A sum of squares for the transverse-field Ising model on an infinite stub chain

Each site has a spin ½ with Pauli matrices X, Y, Z, and a string is a product of these. H is the sum of h over all shifts of the site numbers by multiples of 3. Enclose the ground-state energy per cell, e₀, for
  (a) h = 2Z₁Z₂ + 2Z₁Z₃ + 3Z₃Z₄ − X₁ − X₂ − 2X₃
  (b) h = 2Z₁Z₂ + 3Z₁Z₃ + 2Z₃Z₄ − 5X₁ − 3X₂ − 5X₃
  (c) h = 4Z₁Z₂ + 3Z₁Z₃ + 3Z₃Z₄ − 5X₁ − X₂ − 5X₃

Bounds are rounded outwards (lower ones down, upper ones up). Unless stated otherwise, percentages come from the rounded numbers as printed.

(a) Giving each term its own lowest eigenvalue, e₀ ≥ −11. The aim is to write the energy as a constant plus squares A†A, whose means cannot be negative. H is unchanged by shifts. Average the ground state over them, and write ≃ between operators that then have equal means. In A†A, two strings with real coefficients leave a cross term only if they commute, and a relative factor i reverses that. Take
  A₁ = 2 + 2Z₁Z₂ − X₂
    A₁² = 9 + 8Z₁Z₂ − 4X₂
  A₂ = 3 − 2X₄ − 3iZ₁Y₃ + 3iY₃Z₄ − 3Z₁Z₄
    A₂†A₂ = 40 − 12X₄ − 36Z₁Z₄ − 12Y₃Y₄ ≃ 40 − 12X₁ − 36Z₁Z₄ − 12Y₃Y₄
  A₃ = 2Z₁ + 5Z₃ + 3Z₄ − 2iY₃ − iY₄
    A₃†A₃ = 43 + 20Z₁Z₃ + 12Z₁Z₄ + 30Z₃Z₄ − 20X₃ − 6X₄ + 4Y₃Y₄ ≃ 43 + 20Z₁Z₃ + 12Z₁Z₄ + 30Z₃Z₄ − 20X₃ − 6X₁ + 4Y₃Y₄
Let W = 15A₁² + 2A₂†A₂ + 6A₃†A₃, and compare it with the energy term by term:
operator | coefficient in W | in 60h
Z₁Z₂ | 15·8 = 120 | 120
Z₁Z₃ | 6·20 = 120 | 120
Z₃Z₄ | 6·30 = 180 | 180
X₁ | 2·(−12) + 6·(−6) = −60 | −60
X₂ | 15·(−4) = −60 | −60
X₃ | 6·(−20) = −120 | −120
Z₁Z₄ | 2·(−36) + 6·12 = 0 | 0
Y₃Y₄ | 2·(−12) + 6·4 = 0 | 0
1 | 15·9 + 2·40 + 6·43 = 473 | 0
So 60h ≃ W − 473. As ⟨W⟩ ≥ 0, e₀ ≥ −473/60 ≥ −7.8834.

For an upper bound, take these blocks side by side (unnormalized, with Z = 1 on ↑), repeated every three sites:
  |↑⟩ + 4|↓⟩ on site 2, with ⟨X₂⟩ = 8/17, ⟨Z₂⟩ = −15/17
  |↑↑⟩ + 5|↓↑⟩ on sites 3 and 4, with ⟨X₃⟩ = 5/13, ⟨Z₃⟩ = ⟨Z₃Z₄⟩ = −12/13, ⟨X₄⟩ = 0, ⟨Z₄⟩ = 1
A term's mean is the product of its parts' means in the blocks. This gives ⟨h⟩ = 2·(−15/17) + 2·(−12/13) + 3·(−12/13) − 8/17 − 2·(5/13) = −1684/221 ≤ −7.6199.

Hence −7.8834 ≤ e₀ ≤ −7.6199, a gap of 3.5% of the trial energy's depth below the spectrum's mean (at 0). A ring of 12 sites gives −7.705 (uncertified). Of the unrounded lower bound's slack in that ring, in shares rounded to add up, the squares in turn hold 20%, 50%, 30%.

(b) Term by term, e₀ ≥ −20. Average as before. Take
  A₁ = 10 + 3Z₁Z₃ + 4Z₃Z₄ − 9X₃
    A₁² = 206 + 60Z₁Z₃ + 80Z₃Z₄ − 180X₃ + 24Z₁Z₄
  A₂ = 3 + 4Z₁Z₂ − 2X₁ − 4iZ₁Y₂
    A₂†A₂ = 45 + 24Z₁Z₂ − 12X₁ − 32X₂ + 16Y₁Y₂
  A₃ = 6Z₁ + 2Z₃ − Z₄ − 6iY₁ + 2iY₂
    A₃†A₃ = 81 + 24Z₁Z₃ − 12Z₁Z₄ − 72X₁ − 4Z₃Z₄ − 24Y₁Y₂
Let W = A₁² + 3A₂†A₂ + 2A₃†A₃:
operator | in W | in 36h
Z₁Z₂ | 3·24 = 72 | 72
Z₁Z₃ | 60 + 2·24 = 108 | 108
Z₃Z₄ | 80 + 2·(−4) = 72 | 72
X₁ | 3·(−12) + 2·(−72) = −180 | −180
X₂ | 3·(−32) = −96 | −108
X₃ | −180 | −180
Z₁Z₄ | 24 + 2·(−12) = 0 | 0
Y₁Y₂ | 3·16 + 2·(−24) = 0 | 0
1 | 206 + 3·45 + 2·81 = 503 | 0
So 36h ≃ W − 503 − 12X₂. As ⟨W⟩ ≥ 0 and no string's mean exceeds 1 in size, e₀ ≥ (−503 − 12)/36 = −515/36 ≥ −14.3056.

For an upper bound, start from the state with X₁ = X₂ = X₃ = 1, repeated every three sites. With c = cos θ and s = sin θ, U = exp(iθG/2) has U†PU = cP + i·sPG if P anticommutes with G. Apply U, with all its repeats, in turn for
  G = Y₁Z₃, c₁ = 24/25, s₁ = −7/25
  G = Z₁Y₂, c₂ = 24/25, s₂ = −7/25
  G = Y₃Z₄, c₃ = 40/41, s₃ = −9/41
Only products of the fixed strings have nonzero means in the starting state, so ⟨Z₁Z₂⟩ = s₂ = −7/25, ⟨Z₁Z₃⟩ = s₁c₃ = −56/205, ⟨Z₃Z₄⟩ = c₁s₃ = −216/1025, ⟨X₁⟩ = c₁c₂c₃ = 4608/5125, ⟨X₂⟩ = c₂ = 24/25, ⟨X₃⟩ = c₁c₃ = 192/205. This gives ⟨h⟩ = 2·(−7/25) + 3·(−56/205) + 2·(−216/1025) − 5·(4608/5125) − 3·(24/25) − 5·(192/205) ≤ −13.8595.

Hence −14.3056 ≤ e₀ ≤ −13.8595, a gap of 3.2% of the trial energy's depth below the spectrum's mean (at 0). A ring of 12 sites gives −13.928. The squares hold 38%, 15%, 44%, and the leftover terms 3%.

(c) Term by term, e₀ ≥ −21. Average as before. Take
  A₁ = 2 + 7Z₁Z₃ + iY₁Z₂ − 6iY₁Z₃ + 3Z₂Z₃ + Z₃Z₅
    A₁†A₁ = 100 + 28Z₁Z₃ + 4Z₃Z₅ + 14X₁Z₂Z₃ − 84X₁ + 42Z₁Z₂ + 14Z₁Z₅ + 6Z₂Z₅
  A₂ = 3 + 2Z₄Z₅ − 2X₅ − Z₃Z₅
    A₂² = 18 + 12Z₄Z₅ − 12X₅ − 6Z₃Z₅ − 4Z₃Z₄ ≃ 18 + 12Z₁Z₂ − 12X₂ − 6Z₃Z₅ − 4Z₃Z₄
  A₃ = 4 + Z₃Z₄ + 2Z₄Z₅ − 3X₄ − Z₁Z₄
    A₃² = 31 + 8Z₃Z₄ + 16Z₄Z₅ − 24X₄ − 8Z₁Z₄ + 4Z₃Z₅ − 2Z₁Z₃ − 4Z₁Z₅ ≃ 31 + 8Z₃Z₄ + 16Z₁Z₂ − 24X₁ − 8Z₁Z₄ + 4Z₃Z₅ − 2Z₁Z₃ − 4Z₁Z₅
  A₄ = 11 + 4Z₁Z₃ + 4Z₃Z₄ − 8X₃ − 2iY₁Z₂
    A₄†A₄ = 221 + 88Z₁Z₃ + 88Z₃Z₄ − 176X₃ + 32Z₁Z₄ − 16X₁Z₂Z₃
Let W = A₁†A₁ + 3A₂² + 4A₃² + A₄†A₄:
operator | in W | in 36h
Z₁Z₂ | 42 + 3·12 + 4·16 = 142 | 144
Z₁Z₃ | 28 + 4·(−2) + 88 = 108 | 108
Z₃Z₄ | 3·(−4) + 4·8 + 88 = 108 | 108
X₁ | −84 + 4·(−24) = −180 | −180
X₂ | 3·(−12) = −36 | −36
X₃ | −176 | −180
Z₃Z₅ | 4 + 3·(−6) + 4·4 = 2 | 0
X₁Z₂Z₃ | 14 − 16 = −2 | 0
Z₁Z₅ | 14 + 4·(−4) = −2 | 0
Z₂Z₅ | 6 | 0
Z₁Z₄ | 4·(−8) + 32 = 0 | 0
1 | 100 + 3·18 + 4·31 + 221 = 499 | 0
So 36h ≃ W − 499 + 2Z₁Z₂ − 4X₃ − 2Z₃Z₅ + 2X₁Z₂Z₃ + 2Z₁Z₅ − 6Z₂Z₅. Thus e₀ ≥ (−499 − 2 − 4 − 2 − 2 − 2 − 6)/36 = −517/36 ≥ −14.3612.

For an upper bound, take these blocks side by side, repeated every three sites:
  2|↑↑⟩ + |↑↓⟩ + 7|↓↑⟩ + 3|↓↓⟩ on sites 1 and 3, with ⟨X₁⟩ = 34/63, ⟨Z₁⟩ = −53/63, ⟨X₃⟩ = 46/63, ⟨Z₃⟩ = 43/63, ⟨Z₁Z₃⟩ = −37/63
  6|↑⟩ + |↓⟩ on site 2, with ⟨X₂⟩ = 12/37, ⟨Z₂⟩ = 35/37
This gives ⟨h⟩ = 4·(−53/63)·(35/37) + 3·(−37/63) + 3·(43/63)·(−53/63) − 5·(34/63) − 12/37 − 5·(46/63) ≤ −13.3412.

Hence −14.3612 ≤ e₀ ≤ −13.3412, a gap of 7.6% of the trial energy's depth below the spectrum's mean (at 0). A ring of 12 sites gives −13.533. The squares hold 13%, 20%, 22%, 20%, and the leftover terms 25%.